Is there a gap in a qutrit chain with the moves 01 ↔ 10 and 02 ↔ 11 ↔ 20?

Each site of an infinite chain has the states |0⟩, |1⟩, |2⟩, and H = Σhᵢ, where hᵢ acts on 2 consecutive sites as P₁ + P₂ + P₃, with orthogonal projectors on
P₁: |01⟩ − |10⟩
P₂: |02⟩ − 2|11⟩ − |20⟩
P₃: the span of |12⟩, |21⟩
Bound Δ, the infimum of the positive spectrum over all finite defects and domain walls between zero-energy states.

Lower bounds on the levels εₘ are rounded down.

The moves conserve the count N(1) + 2N(2). Up to period 3, the repeating patterns on which no term acts are 0 and 2.

On 3 sites, h₁+h₂ splits the strings on which it acts into connected classes:
001 010 100: [[1,−1,0], [−1,2,−1], [0,−1,1]]/2, eigenvalues 0, 1/2, 3/2
002 011 020 101 110 200: [[1,−2,−1,0,0,0], [−2,7,2,−3,0,0], [−1,2,2,0,−2,−1], [0,−3,0,6,−3,0], [0,0,−2,−3,7,2], [0,0,−1,0,2,1]]/6, eigenvalues 0 (×2), 1/6, 1/2, 3/2, 11/6
012 021 102 111 120 201 210: [[9,0,−3,0,0,0,0], [0,7,0,−2,0,−1,0], [−3,0,4,−2,−1,0,0], [0,−2,−2,8,2,2,0], [0,0,−1,2,7,0,0], [0,−1,0,2,0,4,−3], [0,0,0,0,0,−3,9]]/6, characteristic polynomial (x − 2)(12x³ − 32x² + 23x − 4)(12x³ − 40x² + 39x − 10), eigenvalues 0.257, 0.403, 0.812, 1.19, …
022 112 202 211 220: [[1,−2,−1,0,0], [−2,10,2,0,0], [−1,2,2,−2,−1], [0,0,−2,10,2], [0,0,−1,2,1]]/6, characteristic polynomial x(6x² − 11x + 1)(6x² − 13x + 3), eigenvalues 0, (11 − √97)/12, (13 − √97)/12, (11 + √97)/12, (13 + √97)/12
121 (and 1 more with this spectrum): 2
122 (and 1 more with this spectrum): 1

Lower bounds. Let εₘ be the least nonzero level of m consecutive terms with open ends. Terms more than 1 apart commute, so their products are ≥ 0, and ‖h‖ ≤ 1. Squaring the block and adding its translates, as Knabe did, then gives Δ ≥ (mεₘ − 1)/(m − 1), which no length below makes positive. A semidefinite program also looks for a γ for which H² − γH splits into positive m-term pieces and positive distant products, so Δ ≥ γ.
m | largest matrix | εₘ ≥ | in the class of | unknowns in the program | γ | seconds
2 | 7 | 0.0959 | 022 | 4 | fails (≈ −0.67) | 0.03
3 | 19 | 0.0499 | 0022 | 55 | fails (≈ −0.11) | 0.05
4 | 51 | 0.0293 | 00022 | – | not run | 0.04
5 | 141 | 0.0187 | 000022 | – | not run | 0.3

Upper bounds. H maps a finite defect in such patterns only to other shapes and positions of it, and any positive level among these is at least Δ (z is the Bloch phase per step, tried at ±1). A search of hundreds of defects for low levels gave this example:
- …000 1 000… only hops, in steps of 1. On it 2H = 2 − z − z⁻¹. Its rank is 0 at z = 1 but 1 at z = −1. So a band rises continuously from zero, as about 0.50 times the squared change in wave number.

Hence Δ = 0, and no block of any length could give a positive bound.